Flux 0 or π in the spinless t–V model on a chain with triangles, four-rings and five sites per cell

Spinless fermions move on an infinite one-dimensional lattice with sites A, B, C, D and E in each cell. Each cell's bonds, with the far end's cell offset in brackets, are of four types:
  α: A–B
  β: A–D, B–D, D–A(1), D–B(1)
  γ: A–E, B–C
  δ: C–E
Coordination numbers are 4 for A, B and D, and 2 for C and E.

  H = Σ_bonds [−t T_ij + V n_i n_j],

with T_ij = c†_i c_j + h.c. and n_i = c†_i c_i. Here t = 1 and V = 0.5. In a second model t has the opposite sign on B–C, in every cell. Which has the lower ground-state energy per site e, at n = 1/10, 1/5, 2/5, 3/5 and 4/5 fermions per site?

Bounds are rounded outwards (lower ones down, upper ones up), and a tiny safety margin can shift even round values. Gaps come from the printed numbers.

Only the product of signs around a ring matters. The mean diagonal element of the k-th power of the matrix −t_ij sums closed walks of k steps. For k = 2 to 6 it is 3.2, −2.4, 22.4, −40 and 200 in the first model, and 3.2, −2.4, 19.2, −32 and 161.6 in the second, so rings of four sites tell them apart.

Lower bounds come from Anderson's argument. In a symmetry-averaged state equivalent terms have equal means, so one cell of H − μ Σ n_i has the same mean as any cluster operator h with the same total coefficient for each type of term. That mean is at least the lowest level of h over all particle numbers. The equivalent sites are A ~ B and C ~ E. In the second model the symmetries may change signs of c, so within a type a hopping on a reversed bond counts with a minus sign. The coefficients are optimized on the sites D0 A1 B1 C1 D1 E1, and then on A0 B0 D0 A1 B1 C1 D1 E1 A2 B2 C2 D2 E2, in 2 s a point. Sites are named by position, so B1 is site B of cell 1. Upper bounds are from matrix-product states of bond dimension up to 56. The gap between the two is given relative to the energy that the upper bound gains over uncorrelated sites, filled at random.

For the first model at n = 2/5, with sites numbered from 1 as listed, the coefficients on six sites, at μ = 0.58, round to
  h = −T_23 − 4(T_12 + T_13 + T_25 + T_35)/4 − 2(T_26 + T_34)/2 − T_46 + 0.5 n_2 n_3 + 2(n_1 n_2 + n_1 n_3 + n_2 n_5 + n_3 n_5)/4 + (n_2 n_6 + n_3 n_4)/2 + 0.5 n_4 n_6 − 1.16(n_2 + n_3)/2 − 1.16(n_4 + n_6)/2 − 0.58(n_1 + n_5)/2.
With 0, 1, 2, … fermions the lowest levels are about 0.00, −3.41, −4.585, −4.585, −4.31, −1.94, 1.10. The proved minimum gives e ≥ [−4.5855 + 0.58 × 2]/5 = −0.6851.

For the second, the coefficients on six sites, at μ = 0.72, round to
  h = −T_23 − 2(T_12 + T_25)/2 − 2(T_13 + T_35)/2 − T_26 + T_34 − T_46 + 0.5 n_2 n_3 + (n_1 n_2 + n_2 n_5)/2 + (n_1 n_3 + n_3 n_5)/2 + 0.5 n_2 n_6 + 0.5 n_3 n_4 + 0.5 n_4 n_6 − 0.72 n_2 − 0.72 n_3 − 0.72 n_4 − 0.72 n_6 − 0.72(n_1 + n_5)/2.
The levels are about 0.00, −3.34, −5.283, −5.281, −4.60, −2.40, 0.40. The proved minimum gives e ≥ [−5.2835 + 0.72 × 2]/5 = −0.7687. A separate certificate, not shown, has less rounded coefficients, and its own minimum over all particle numbers gives −0.7686.

The table's other lower bounds, including all those on 13 sites, come from separate certificates that are not shown. Unless stated otherwise, what follows uses the better lower bound in each row.
n | model | lower bound, 6 sites | lower bound, 13 sites | upper bound | uncorrelated sites | gap
1/10 | first | −0.3605 | −0.3422 | −0.3344 | 0.0080 | 2.3%
1/10 | second | −0.3506 | −0.3300 | −0.3220 | 0.0080 | 2.4%
1/5 | first | −0.6019 | −0.5614 | −0.5583 | 0.0320 | 0.53%
1/5 | second | −0.5924 | −0.5139 | −0.5025 | 0.0320 | 2.1%
2/5 | first | −0.6851 | −0.6636 | −0.6466 | 0.1280 | 2.2%
2/5 | second | −0.7686 | −0.7502 | −0.7426 | 0.1280 | 0.87%
3/5 | first | −0.5346 | −0.5130 | −0.4958 | 0.2880 | 2.2%
3/5 | second | −0.5179 | −0.4873 | −0.4837 | 0.2880 | 0.47%
4/5 | first | −0.0118 | 0.0348 | 0.0463 | 0.5120 | 2.5%
4/5 | second | −0.0050 | 0.0478 | 0.0641 | 0.5120 | 3.6%

The second energy minus the first lies, at
  n = 1/10: between −0.3300 + 0.3344 = 0.0044 and −0.3220 + 0.3422 = 0.0202, so the first model is lower.
  n = 1/5: between −0.5139 + 0.5583 = 0.0444 and −0.5025 + 0.5614 = 0.0589, so the first model is lower.
  n = 2/5: between −0.7502 + 0.6466 = −0.1036 and −0.7426 + 0.6636 = −0.079, so the second model is lower.
  n = 3/5: between −0.4873 + 0.4958 = 0.0085 and −0.4837 + 0.5130 = 0.0293, so the first model is lower.
  n = 4/5: between 0.0478 − 0.0463 = 0.0015 and 0.0641 − 0.0348 = 0.0293, so the first model is lower.
The 6-site bounds already decide n = 2/5. By continuity the two energies cross between n = 1/5 and 2/5, and between n = 2/5 and 3/5.